Partition function of an Ising spin glass on a Möbius ladder of 4 rungs

Spins σ = ±1 on sites a to h have H = −ΣJσσ′ over 12 bonds.
J = 1: ab, ah, bc, bf, de, dh, fg
J = −1: ae, cd, cg, ef, gh
Bound ln Z at kT = 1.

Bounds are rounded outwards (lower ones down, upper ones up), and the gaps between them come from the printed numbers.

As a trial state, keep only the tree ab, bc, cd, de, ef, fg, gh. Correlations multiply along it, with t = tanh(1) = 0.7616, so the other bonds' J⟨σσ⟩ are: ae via bcd, t⁴; ah via bcdefg, −t⁷; bf via cde, t⁴; cg via def, −t⁴; dh via efg, t⁴. Gibbs–Bogoliubov adds (2t⁴ − t⁷)/T to 8 ln 2 + 7 ln cosh(1), so ln Z ≥ 9.105. Retuning the tree's correlations gives 9.562, with fg moving most, to 0.10.

If a random tree contains each bond with probability ρ, then H is the mean of tree models with couplings J/ρ, and convexity bounds ln Z from above. With the two trees
ab, ah, bf, cd, cg, ef, gh
ae, bc, bf, cd, de, dh, fg
equally likely, ln Z ≤ 8 ln 2 + 5 ln cosh(2) + 2 ln cosh(1) ≤ 13.038. Over all 392 spanning trees, ρ is the effective resistance: 4/7 on ae, bf, cg, dh; 33/56 on ab, ah, bc, cd, de, ef, fg, gh. That gives 12.917.

Any n sites can hold Σρ ≤ n − 1, and within that limit the best ρ evens out |J|/ρ. The densest part is the whole graph, with Σ|J| = 12 for seven tree bonds. So ln Z ≤ 8 ln 2 + 7 ln cosh(12/7) ≤ 12.917, whatever the signs.

Splitting Z by the relative signs of some spins merges them into one, which feels the sum of their fields. Each line bounds one branch's ln Z with its own best ρ, after any constant ΣJσσ′/T among the merged spins.
a = d: field b − c + 2h; 7 ln 2 + ln cosh(2) + 4 ln cosh(7/4) + ln cosh(1) ≤ 10.9573
a = −d: field b + c − 2e; 7 ln 2 + ln cosh(2) + 4 ln cosh(7/4) + ln cosh(1) ≤ 10.9573
a = d = b: field f + 2h; 1 + 6 ln 2 + ln cosh(2) + 2 ln cosh(3/2) + 2 ln cosh(1) ≤ 9.063
a = d = −b: field −2c − f + 2h; −1 + 6 ln 2 + 4 ln cosh(2) + ln cosh(1) ≤ 8.893
a = −d = b: field 2c − 2e + f; 1 + 6 ln 2 + 4 ln cosh(2) + ln cosh(1) ≤ 10.893
a = −d = −b: field −2e − f; −1 + 6 ln 2 + 2 ln cosh(2) + 3 ln cosh(1) ≤ 7.111
a = d = b = g: field −c + 2f + h; 1 + 5 ln 2 + ln cosh(2) + 3 ln cosh(1) ≤ 7.09209
a = d = b = −g: field c + 3h; 1 + 5 ln 2 + ln cosh(3) + 2 ln cosh(1) ≤ 7.64263
a = d = −b = g: field −3c + h; −1 + 5 ln 2 + ln cosh(3) + 2 ln cosh(1) ≤ 5.64263
a = d = −b = −g: field −c − 2f + 3h; −1 + 5 ln 2 + ln cosh(3) + ln cosh(2) + 2 ln cosh(1) ≤ 6.96763
a = −d = b = g: field c − 2e + 2f − h; 1 + 5 ln 2 + 2 ln cosh(5/2) + 2 ln cosh(1) ≤ 8.96044
a = −d = b = −g: field 3c − 2e + h; 1 + 5 ln 2 + ln cosh(3) + ln cosh(2) + 2 ln cosh(1) ≤ 8.96763
a = −d = −b = g: field −c − 2e − h; −1 + 5 ln 2 + ln cosh(2) + 3 ln cosh(1) ≤ 5.09209
a = −d = −b = −g: field c − 2e − 2f + h; −1 + 5 ln 2 + 2 ln cosh(5/2) + 2 ln cosh(1) ≤ 6.96044
The table sums Z over these branches and those of further splits, giving each its own retuned tree for the lower bound. The spins are picked greedily for the upper bound, in an untimed search. Gaps are relative to ln Z − 8 ln 2, which by enumeration is 4.385.
spins merged | ln Z ≥ | ln Z ≤ | gap | time
ad | 9.748 | 11.651 | 43% | 0.06 s
adb | 9.813 | 11.170 | 31% | 0.09 s
adbg | 9.929 | 9.975 | 1.0% | 0.05 s
adbge | 9.930 | 9.931 | 0.023% | 0.02 s

Of four rings of 4 bonds, aedh, bcgf and cdhg are frustrated; of eight rings of 5 bonds, abcdh, abfgh, aefgh and cdefg are frustrated. Enumeration gives the levels −8 (×4), −6 (×16), −4 (×32), −2 (×48), … and ln Z = 9.930. Bethe's choice ρ = 1 gives 10.751, which the bounds already show to be too high. At other temperatures, without branching, ln Z is bounded as follows.
T | tree ≥ | exact | reweighted ≤
4 | 5.76 | 5.91 | 6.17
2 | 6.49 | 6.89 | 7.86
1/2 | 17.40 | 17.46 | 24.71
1/4 | 33.38 | 33.39 | 48.70